Temple and Schur bounds for Cr₃Mn as a centred triangle

Site 1 is Mn²⁺ (s = 5/2); sites 2, 3, 4 are Cr³⁺ (s = 3/2). H = Σ J Sᵢ·Sⱼ over 6 bonds (model values, cm⁻¹):
J = 16 on 1–2
J = 12 on 1–3, 1–4
J = 5 on 3–4
J = 4 on 2–3
J = 3 on 2–4
Bound E(S), the lowest energy of total spin S, and find the ground state's spin.

Bounds are rounded outwards (lower ones down, upper ones up), and the squared elements w and the terms of Schur's sum are rounded up. Errors and differences come from the printed numbers.

With S(…) summing spins, H is H₀ = 3 S₂·S₄ + 4 S(2,4)·S₃ + 12 S₁·S(2,3,4) plus V = 4 S₁·S₂ + S₃·S₄. If S(2,4) and S(2,3,4) have spins a and b, H₀ has Kambe's levels ε = −0.5 a(a+1) − 4 b(b+1) + 6 S(S+1) − 71.25. Piece by piece,
  4 S₁·S₂ ≥ −4×(3/2)×(5/2 + 1) = −21
  S₃·S₄ ≥ −(3/2)×(3/2 + 1) = −3.75
So V ≥ −21 − 3.75 = −24.75.

By Weyl, a sector's nth level is at least its nth ε − 24.75; ρ is this bound for n = 2. Its first Kambe state has ⟨H⟩ = η ≥ E, where each bond of V adds J × projection factors × the dot product of the groups it joins. V's squared elements w to other states follow from 6j symbols, and only nonzero ones are listed. Temple gives E ≥ η − Σw/(ρ − η) if η < ρ. The Schur complement gives E ≥ L if L < ρ and Σ w/(ε − 24.75 − L) ≤ η − L.

S = 2, 12 multiplets: (a, b) = (3, 9/2) at ε = −140.25, (3, 7/2) at −104.25, (2, 7/2) at −101.25, (3, 5/2) at −76.25, …
  η = −140.25 + 4×(1/3)×(−55/4) + 1×(1/2)×(9/2) = −469/3, between −156.3334 and −156.3333, and ρ = −129.
  To (3, 7/2) at −104.25: w = 4²×25/72 < 5.556
  To (2, 7/2) at −101.25: w = 4²×25/24 < 16.67
  Temple: E ≥ −156.3334 − 22.226/27.3333 ≥ −157.147.
  Schur: L = −157.068 works, as 5.556/28.068 + 16.67/31.068 ≤ 0.198 + 0.5366 = 0.7346 ≤ 0.7346.

S = 1, 9 multiplets: (a, b) = (3, 7/2) at ε = −128.25, (2, 7/2) at −125.25, (3, 5/2) at −100.25, (2, 5/2) at −97.25, …
  η = −128.25 + 4×(8/21)×(−45/4) + 0 = −4071/28, between −145.3929 and −145.3928, and ρ = −150.
  To (2, 7/2) at −125.25: w = (5×4 + 7×1)²×27/784 < 25.11
  To (3, 5/2) at −100.25: w = 4²×75/196 < 6.123
  To (2, 5/2) at −97.25: w = 4²×30/49 < 9.796
  Temple fails, as η ≥ ρ.
  Schur: L = −153.371 works, as 25.11/3.371 + 6.123/28.371 + 9.796/31.371 ≤ 7.4489 + 0.2159 + 0.3123 = 7.9771 ≤ 7.9781. Weyl's −153 is better.

Diagonalization certifies −156.80196 ≤ E(2) ≤ −156.80195. Errors from that upper end, relative to η − E ≈ −156.3333 + 156.80195 = 0.46865, with Schur and Ritz keeping the lowest Kambe states exactly:
  Weyl: ≥ −165 (1749%)
  Temple: ≥ −157.147 (74%)
  1 state: ≥ −157.068 (57%), ≤ −156.3333 (100%)
  2 states: ≥ −156.958 (33%), ≤ −156.479 (69%)
  3 states: ≥ −156.8053 (0.71%), ≤ −156.7944 (1.6%)
  5 states: ≥ −156.8033 (0.29%), ≤ −156.7982 (0.80%)
  9 states: ≥ −156.80197 (<0.01%), ≤ −156.80193 (<0.01%)
Second-order perturbation theory, −156.3333 − 5.556/36 − 16.67/39 ≈ −156.915, is too low by 24% of η − E.

For other spins Weyl gives E(0) ≥ −137 from (3, 5/2), E(3) ≥ −129 from (3, 9/2), E(4) ≥ −81 from (3, 9/2), and no less for the rest. So S = 2 is lowest, by between −153 + 156.80195 = 3.80195 and −145.3928 + 156.80196 = 11.40916 cm⁻¹.